Stretching zero-point energy of siletane

Consider the 8 bonds to hydrogen of siletane (SMILES C1C[SiH2]C1), leaving out all other motion: 1 is Si–H (1.496 Å, a = 1.48 Å⁻¹); 2 is Si–H (1.495 Å, a = 1.47 Å⁻¹); 3 and 4 are C–H (1.100 Å, a = 1.94 Å⁻¹); 5 and 6 are C–H (1.103 Å, a = 1.95 Å⁻¹); 7 is C–H (1.103 Å, a = 1.96 Å⁻¹); 8 is C–H (1.104 Å, a = 1.98 Å⁻¹). With Δrᵢ a bond's extension and aᵢ its Morse parameter, let xᵢ = aᵢΔrᵢ ∈ ℝ, pᵢ = −i∂/∂xᵢ and yᵢ = 1 − exp(−xᵢ). Wilson's kinetic matrix and B3LYP/def2-SVP force constants, rounded and without couplings under 0.4%, give symmetric matrices g and f. In cm⁻¹, H = p·gp + y·fy, with

p·gp = 38p₁² + 37.4p₂² + 68.2(p₃² + p₄²) + 68.9(p₅² + p₆²) + 69.7p₇² + 71.1p₈² − 0.82p₁p₂ − 3.3(p₃p₅ + p₄p₆) − 3.2p₇p₈,
y·fy = 32000y₁² + 32600y₂² + 35700(y₃² + y₄²) + 34500(y₅² + y₆²) + 34000y₇² + 33000y₈² + 520y₁y₂ + 400(y₃y₅ + y₄y₆) + 510y₇y₈.

Bound its lowest eigenvalue E. All claims are about this model, not about experiment.

Bounds, including any figure marked "at least", are rounded outwards (lower ones down, upper ones up); within lower bounds, ε and d·η/2 are rounded up, and the bonds' energies down. The percentages below come from the printed numbers.

Uncoupled, each bond would be a Morse oscillator with energy √(gᵢᵢfᵢᵢ) − gᵢᵢ/4, in all 1093.2239 + 1094.8420 + 2·1543.3153 + 2·1524.5435 + 1521.9905 + 1513.9887 = 11359.7627. Since |2gᵢⱼpᵢpⱼ| ≤ ε(gᵢᵢpᵢ² + gⱼⱼpⱼ²) for ε = |gᵢⱼ|/√(gᵢᵢgⱼⱼ), and likewise for f, paying for the cross terms leaves the shares (0.989, 0.989, 0.975, 0.975, 0.975, 0.975, 0.977, 0.977) of the gᵢᵢ and (0.991, 0.991, 0.994, 0.994, 0.994, 0.994, 0.992, 0.992) of the fᵢᵢ. So E ≥ 1082.3 + 1083.9 + 2·1519.48 + 2·1501 + 1498.48 + 1490.61 = 11196.25, and with one quantum in bond 1 the next level is at least 13304.47.

Completing a square with any vector field F(x) gives p·gp ≥ div F − F·g⁻¹F. Take F = N(y − η) for a matrix N with diagonal d, so that div F = Σdᵢ(1 − yᵢ), and put η = f⁻¹d/2. What remains is a quadratic form, and

E ≥ tr N − d·η/2 whenever f − Nᵀg⁻¹N ⪰ 0.

For N = diag(1101.1, 1102.5, 1545.9, 1545.9, 1527.3, 1527.3, 1527.6, 1519.9) that matrix has the pivots 90.4, 5.88, 639, 639, 4.18, 4.18, 503, 4.88, and E ≥ 11397.5 − 119.94. The choice N = √(gf) makes the matrix vanish. Its trace is half the sum of the harmonic frequencies 2203.4, 2210.3, 3046.4, 3067.8, 3067.8, 3095.3, 3135.8, 3135.8, which before their rounding is at least 11481.2230. It has d = (1102.67, 1104.14, 1560.19, 1560.19, 1541.60, 1541.60, 1539.24, 1531.59) and η = (0.0171, 0.0168, 0.0217, 0.0217, 0.0222, 0.0222, 0.0225, 0.0230), whose unrounded values give d·η/2 ≤ 121.7703.

From above, take the product of exp(−bᵢ(1 − mᵢ)xᵢ + bᵢyᵢ), with b = (29.02, 29.52, 22.88, 22.88, 22.38, 22.38, 22.09, 21.54) and means ⟨y⟩ = m = (0.0171, 0.0168, 0.0217, 0.0217, 0.0222, 0.0222, 0.0225, 0.023). Its energy is 5619.66 (kinetic) + 5619.26 (variances) + 121.65 (m·fm). Ritz's method multiplies it by polynomials in y. Each distance below is to the best opposite bound, 11359.461150 or 11359.461152, relative to the anharmonic correction 121.7703.

method | bound | distance | time
N diagonal | ≥ 11277.56 | 67% | 30 ms
N on bonds that meet (16 entries) | ≥ 11359.4527 | 0.0069% | 30 ms
N full (64 entries) | ≥ 11359.4527 | 0.0069% | 5 ms
degree 0 (1 function) | ≤ 11360.6 | 0.94% | 40 ms
degree 2 (45 functions) | ≤ 11359.478 | 0.014% | 50 ms
degree 4 (495 functions) | ≤ 11359.461169 | 1.6×10⁻⁵% | 70 ms
degree 6 (3003 functions) | ≤ 11359.461152 | 1.6×10⁻⁶% | 200 ms

Temple's inequality, with the variance 0.001268 at degree 6 and the next level's bound 13304.47, gives E ≥ 11359.461150. That beats the full N. So 11359.461150 ≤ E ≤ 11359.461152 for siletane, and the uncoupled value is too high by at least 0.30.

Forcing some entries of N to zero, and maximizing its trace again, shows what the 5 kinds of pair with the largest |NᵢⱼNⱼᵢ| are worth; the loss is the fall in the lower bound. Couplings are relative to the geometric mean of the diagonal, and the correlation of the y's is the Ritz state's.

pairs | bonds | in g | in f | correlation | loss
(3,5) (4,6) | C–H, C–H | −0.024 | 0.006 | −0.015 | 56
(7,8) | C–H, C–H | −0.023 | 0.008 | −0.015 | 23
(1,2) | Si–H, Si–H | −0.011 | 0.008 | −0.009 | 3.1
(1,3) (1,4) | Si–H, C–H | 0 | 0 | 0.000 | <0.3
(1,5) (1,6) | Si–H, C–H | 0 | 0 | 0.000 | <0.3

For other masses, recalculate the full N, and the Ritz value at degree 6 with b and m adapted to the new g. A deuteron on bond 1 makes g₁₁ = 19.69 and 11055.015 ≤ E ≤ 11055.024. A deuteron on bond 2 makes g₂₂ = 19.34 and 11053.738 ≤ E ≤ 11053.747. A deuteron on bond 3 makes g₃₃ = 36.75 and 10952.171 ≤ E ≤ 10952.181. A deuteron on bond 5 makes g₅₅ = 37.12 and 10957.090 ≤ E ≤ 10957.100. A deuteron on bond 7 makes g₇₇ = 37.6 and 10958.526 ≤ E ≤ 10958.536. A deuteron on bond 8 makes g₈₈ = 38.34 and 10960.499 ≤ E ≤ 10960.509. In this model deuterium therefore prefers bond 3 (C–H), by at least 4.9 cm⁻¹.

Gaps and ratios use the printed bounds unless stated. Intermediate decimals and uncertified values are each rounded from full precision. The final lower bound is from Temple's inequality.